Three-index conditions on a few orbitals: triplet RuH₂, (6e, 8o)

The model geometry, chosen for the triplet, is C2v, with these bond lengths in Å: each Ru–H 1.58. Angle: H1–Ru–H2 98°. H is the Coulomb Hamiltonian of 6 electrons in the 8 natural orbitals of a ³B₁ CASSCF/def2-SVP (core potential on Ru) solution, with 6 inner orbitals (3 a₁, 1 b₁, 2 b₂) kept full. This finite model is defined by its integrals in double precision, and its lower bounds say nothing about the continuum.

Orbitals (C2v labels; main atomic weights; outer means beyond the valence shells):
1 (a₁), 2 (a₂), 3 (b₁): Ru 4d
4 (a₁): on Ru; Ru 4d 87%, Ru 5s 10%
5 (b₂), 6 (b₁), 7 (a₁), 8 (b₁): outer Ru f

The determinant Φ with occupations |22110000⟩ and unpaired spins up lies at −95.1787 hartree. E is H's lowest triplet eigenvalue, in millihartree (mEh) from there, and −E will be called the correlation energy. On which orbitals must T1 and T2′ be imposed to mend the DQG lower bound?

Energy bounds are rounded outwards (lower ones down, upper ones up). The gaps and percentages that follow come from the printed numbers.

⟨H⟩ is linear in the one- and two-electron density matrices (the moments), so its minimum under conditions that every state obeys is a lower bound, here certified in interval arithmetic. The minimizing moments are called the optimum. With annihilators a, occupations n = a†a and their total N, ⟨B†B⟩ ≥ 0 for any linear combination B of monomials aa (D), a†a† (Q) or a†a (G). For aaa (T1) or a†aa (T2), the three-electron terms cancel in ⟨B†B + BB†⟩ ≥ 0. T2′ is ⟨B†B + CC†⟩ ≥ 0, where C is of type a†aa and B adds single annihilators to it. With S_z = S = 1, the sum rules are ⟨X(N↑ − 4)⟩ = ⟨X(N↓ − 2)⟩ = ⟨XS₊⟩ = 0 for X = 1 or a†a.

Full CI (384 ³B₁ functions) gives a state Ψ with the leading weights |22110000⟩ 0.993, |21101001⟩ 0.0014, |12010110⟩ 0.0011, |11111100⟩ 0.00070, |20112000⟩ 0.00066, |02110020⟩ 0.00051 and occupations 1.996, 1.995, 0.998, 0.998, 0.004, 0.003, 0.003, 0.003. Ψ proves E ≤ −30.4475 and is numerically exact, so a lower bound's gap to that is its own slack. DQG gives E ≥ −32.64 in 0.7 s, a gap of 2.1925 mEh, or 7.2% of the correlation energy.

Restricted to k orbitals, T1 and T2′ are matrices with one row for each operator, or C(2k,3) + 2k C(2k,2) + 2k rows. The DQG optimum, with (uncertified) occupations 1.995, 1.962, 0.999, 1.030, 0.005, 0.004, 0.003, 0.003, violates them by over 10⁻⁵ on 0 of the 28 pairs, 18 of the 56 triples and 56 of the 70 quadruples of orbitals. An eigenvalue is the least value of a condition's mean square over B with coefficients of norm 1. Each line below adds the conditions on one of the most violated sets to DQG, or on all sets of a size at once, as separate matrices.
orbitals | rows | lowest eigenvalue | E ≥ | DQG gap closed
{2,5,7} | 116 | −0.00033 | −32.63 | 0.5%
{1,3,7} | 116 | −0.00023 | −32.60 | 1.8%
{1,6,8} | 116 | −0.00020 | −32.63 | 0.5%
{1,3,6,7} | 288 | −0.00047 | −32.413 | 10%
{2,3,5,7} | 288 | −0.00041 | −32.60 | 1.8%
{2,4,6,8} | 288 | −0.00037 | −32.61 | 1.4%
{4,5,6,8} | 288 | −0.00035 | −32.60 | 1.8%
all pairs | 896 | – | −32.64 | 0%
all triples | 6496 | – | −32.55 | 4.1%

Now grow the best of those quadruples, 1, 3 [Ru 4d] and 6, 7 [outer Ru f], by adding each time the orbital that exposes the lowest eigenvalue. The DQG optimum violates T1 on the set. Take B₁ = a₃↑a₁↓a₁↑ and B₂ = a₇↓a₆↑a₁↑ (braces are anticommutators).
rounded mean of | Ψ | DQG
{B₁†, B₁} = n₁↑n₁↓n₃↑ + (1−n₁↑)(1−n₁↓)(1−n₃↑) = 1 − n₁↑ − n₁↓ − n₃↑ + n₁↑n₁↓ + n₁↑n₃↑ + n₁↓n₃↑ | 0.99576 | 0.99592
{B₂†, B₂} = n₁↑n₆↑n₇↓ + (1−n₁↑)(1−n₆↑)(1−n₇↓) | 0.00035 | 0.00013
{B₁†, B₂} = [n₁↑ + (1−n₁↑)]a†₁↓a†₃↑a₇↓a₆↑ = a†₁↓a†₃↑a₇↓a₆↑ | −0.01598 | −0.01759
In the last column the cross term's size exceeds the Cauchy–Schwarz limit √(0.99592×0.00013) = 0.01138. For B = B₁ + 39B₂, ⟨B†B + BB†⟩ = 0.99592 + 1521×0.00013 − 78×0.01759 = −0.17837, against 0.28167 in Ψ.
The DQG optimum violates T2′ on the set. Take B₁ = a†₇↓a₃↑a₁↑ and B₂ = a†₁↓a₇↑a₃↑.
rounded mean of | Ψ | DQG
{B₁†, B₁} = n₁↑n₃↑(1−n₇↓) + (1−n₁↑)(1−n₃↑)n₇↓ = n₇↓ + n₁↑n₃↑ − n₁↑n₇↓ − n₃↑n₇↓ | 0.99648 | 0.99679
{B₂†, B₂} = (1−n₁↓)n₃↑n₇↑ + n₁↓(1−n₃↑)(1−n₇↑) | 0.00056 | 0.00042
{B₁†, B₂} = [n₃↑ + (1−n₃↑)]a†₁↑a†₁↓a₇↓a₇↑ = a†₁↑a†₁↓a₇↓a₇↑ | −0.02264 | −0.02530
In the last column the cross term's size exceeds the Cauchy–Schwarz limit √(0.99679×0.00042) = 0.02046. For B = B₁ + 29B₂, ⟨B†B + BB†⟩ = 0.99679 + 841×0.00042 − 58×0.02530 = −0.11739, against 0.15432 in Ψ. With 288 rows on {1,3,6,7} (1.1 s), E ≥ −32.413: 10% of the DQG gap is closed.

Adding orbital 2, 4, 5 or 8 would expose an eigenvalue of −0.00018, −0.00021, −0.00014 or −0.00041, so 8 [outer Ru f] is next. The previous optimum violates T1 on the enlarged set. Take B₁ = a₈↑a₆↑a₁↑, B₂ = a₈↑a₇↑a₃↑ and B₃ = a₇↑a₆↑a₃↑.
rounded mean of | Ψ | optimum
{B₁†, B₁} = n₁↑n₆↑n₈↑ + (1−n₁↑)(1−n₆↑)(1−n₈↑) = 1 − n₁↑ − n₆↑ − n₈↑ + n₁↑n₆↑ + n₁↑n₈↑ + n₆↑n₈↑ | 0.000581 | 0.001002
{B₂†, B₂} = n₃↑n₇↑n₈↑ + (1−n₃↑)(1−n₇↑)(1−n₈↑) | 0.000269 | 0.000199
{B₃†, B₃} = n₃↑n₆↑n₇↑ + (1−n₃↑)(1−n₆↑)(1−n₇↑) | 0.000013 | 0.000000
{B₁†, B₂} = [n₈↑ + (1−n₈↑)]a†₁↑a†₆↑a₇↑a₃↑ = a†₁↑a†₆↑a₇↑a₃↑ | 0.000366 | 0.000409
{B₁†, B₃} = [n₆↑ + (1−n₆↑)]a†₁↑a†₈↑a₇↑a₃↑ = a†₁↑a†₈↑a₇↑a₃↑ | −0.000013 | 0.000037
{B₂†, B₃} = −[n₃↑n₇↑ − (1−n₃↑)(1−n₇↑)]a†₈↑a₆↑ = (1 − n₃↑ − n₇↑)a†₈↑a₆↑ | −0.000008 | −0.000024
For B = B₁ − 2B₂ − 3B₃, the last column gives ⟨B†B + BB†⟩ = 0.001002 + 4×0.000199 + 9×0.000000 − 4×0.000409 − 6×0.000037 − 12×0.000024 = −0.000348, against 0.000292 in Ψ.
The previous optimum violates T2′ on the enlarged set. Take B₁ = a†₈↑a₇↑a₃↑ and B₂ = a†₈↑a₆↑a₁↑.
rounded mean of | Ψ | optimum
{B₁†, B₁} = n₃↑n₇↑(1−n₈↑) + (1−n₃↑)(1−n₇↑)n₈↑ = n₈↑ + n₃↑n₇↑ − n₃↑n₈↑ − n₇↑n₈↑ | 0.00058 | 0.00073
{B₂†, B₂} = n₁↑n₆↑(1−n₈↑) + (1−n₁↑)(1−n₆↑)n₈↑ | 0.00061 | 0.00006
{B₁†, B₂} = [(1−n₈↑) + n₈↑]a†₃↑a†₇↑a₆↑a₁↑ = a†₃↑a†₇↑a₆↑a₁↑ | 0.00037 | 0.00041
In the last column the cross term's size exceeds the Cauchy–Schwarz limit √(0.00073×0.00006) = 0.00021. For B = B₁ − 2B₂, ⟨B†B + BB†⟩ = 0.00073 + 4×0.00006 − 4×0.00041 = −0.00067, against 0.00154 in Ψ. With 580 rows on {1,3,6,7,8} (1.2 s), E ≥ −32.223: 19% of the DQG gap is closed.

Adding orbital 2, 4 or 5 would expose an eigenvalue of −0.00025, −0.00037 or −0.00024, so 4 [on Ru] is next. The previous optimum violates T1 on the enlarged set. Take B₁ = a₇↓a₇↑a₆↑, B₂ = a₈↑a₇↑a₄↓ and B₃ = a₇↑a₃↑a₁↓.
rounded mean of | Ψ | optimum
{B₁†, B₁} = n₆↑n₇↑n₇↓ + (1−n₆↑)(1−n₇↑)(1−n₇↓) = 1 − n₆↑ − n₇↑ − n₇↓ + n₆↑n₇↑ + n₆↑n₇↓ + n₇↑n₇↓ | 0.99637 | 0.99630
{B₂†, B₂} = n₄↓n₇↑n₈↑ + (1−n₄↓)(1−n₇↑)(1−n₈↑) | 0.99563 | 0.96669
{B₃†, B₃} = n₁↓n₃↑n₇↑ + (1−n₁↓)(1−n₃↑)(1−n₇↑) | 0.00029 | 0.00032
{B₁†, B₂} = [n₇↑ + (1−n₇↑)]a†₆↑a†₇↓a₈↑a₄↓ = a†₆↑a†₇↓a₈↑a₄↓ | −0.00002 | −0.00021
{B₁†, B₃} = −[n₇↑ + (1−n₇↑)]a†₆↑a†₇↓a₃↑a₁↓ = −a†₆↑a†₇↓a₃↑a₁↓ | 0.01598 | 0.01671
{B₂†, B₃} = −[n₇↑ + (1−n₇↑)]a†₄↓a†₈↑a₃↑a₁↓ = −a†₄↓a†₈↑a₃↑a₁↓ | −0.00122 | −0.01261
For B = B₁ − B₂ − 52B₃, the last column gives ⟨B†B + BB†⟩ = 0.99630 + 0.96669 + 2704×0.00032 + 2×0.00021 − 104×0.01671 − 104×0.01261 = −0.22059, against 0.98740 in Ψ.
The previous optimum violates T2′ on the enlarged set. Take B₁ = a†₇↓a₃↑a₁↑, B₂ = a†₇↓a₄↑a₃↑ and B₃ = a†₇↓a₇↑a₆↑.
rounded mean of | Ψ | optimum
{B₁†, B₁} = n₁↑n₃↑(1−n₇↓) + (1−n₁↑)(1−n₃↑)n₇↓ = n₇↓ + n₁↑n₃↑ − n₁↑n₇↓ − n₃↑n₇↓ | 0.99648 | 0.99629
{B₂†, B₂} = n₃↑n₄↑(1−n₇↓) + (1−n₃↑)(1−n₄↑)n₇↓ | 0.99553 | 0.99548
{B₃†, B₃} = n₆↑n₇↑(1−n₇↓) + (1−n₆↑)(1−n₇↑)n₇↓ | 0.00089 | 0.00090
{B₁†, B₂} = −[n₃↑(1−n₇↓) − (1−n₃↑)n₇↓]a†₁↑a₄↑ = −(n₃↑ − n₇↓)a†₁↑a₄↑ | 0.00038 | 0.00003
{B₁†, B₃} = [(1−n₇↓) + n₇↓]a†₁↑a†₃↑a₇↑a₆↑ = a†₁↑a†₃↑a₇↑a₆↑ | −0.02717 | −0.02738
{B₂†, B₃} = [(1−n₇↓) + n₇↓]a†₃↑a†₄↑a₇↑a₆↑ = a†₃↑a†₄↑a₇↑a₆↑ | 0.01106 | 0.01439
For B = 2B₁ − B₂ + 63B₃, the last column gives ⟨B†B + BB†⟩ = 4×0.99629 + 0.99548 + 3969×0.00090 − 4×0.00003 − 252×0.02738 − 126×0.01439 = −0.16028, against 0.27194 in Ψ. With 1,024 rows on {1,3,4,6,7,8} (2.7 s), E ≥ −31.759: 40% of the DQG gap is closed.

Adding orbital 2 or 5 would expose an eigenvalue of −0.00043 or −0.00050, so 5 [outer Ru f] is next. With 1,652 rows on {1,3,4,5,6,7,8} (5.0 s), E ≥ −31.412: 56% of the DQG gap is closed.

Orbital 2 [Ru 4d] comes last. With 2,496 rows on {1,2,3,4,5,6,7,8} (11 s), E ≥ −30.4618: 99.3% of the DQG gap is closed, and 0.0143 mEh (0.047% of the correlation energy) is left.

So 7 of the 8 orbitals, with 66% of the rows, bring 56% of what all 8 gain.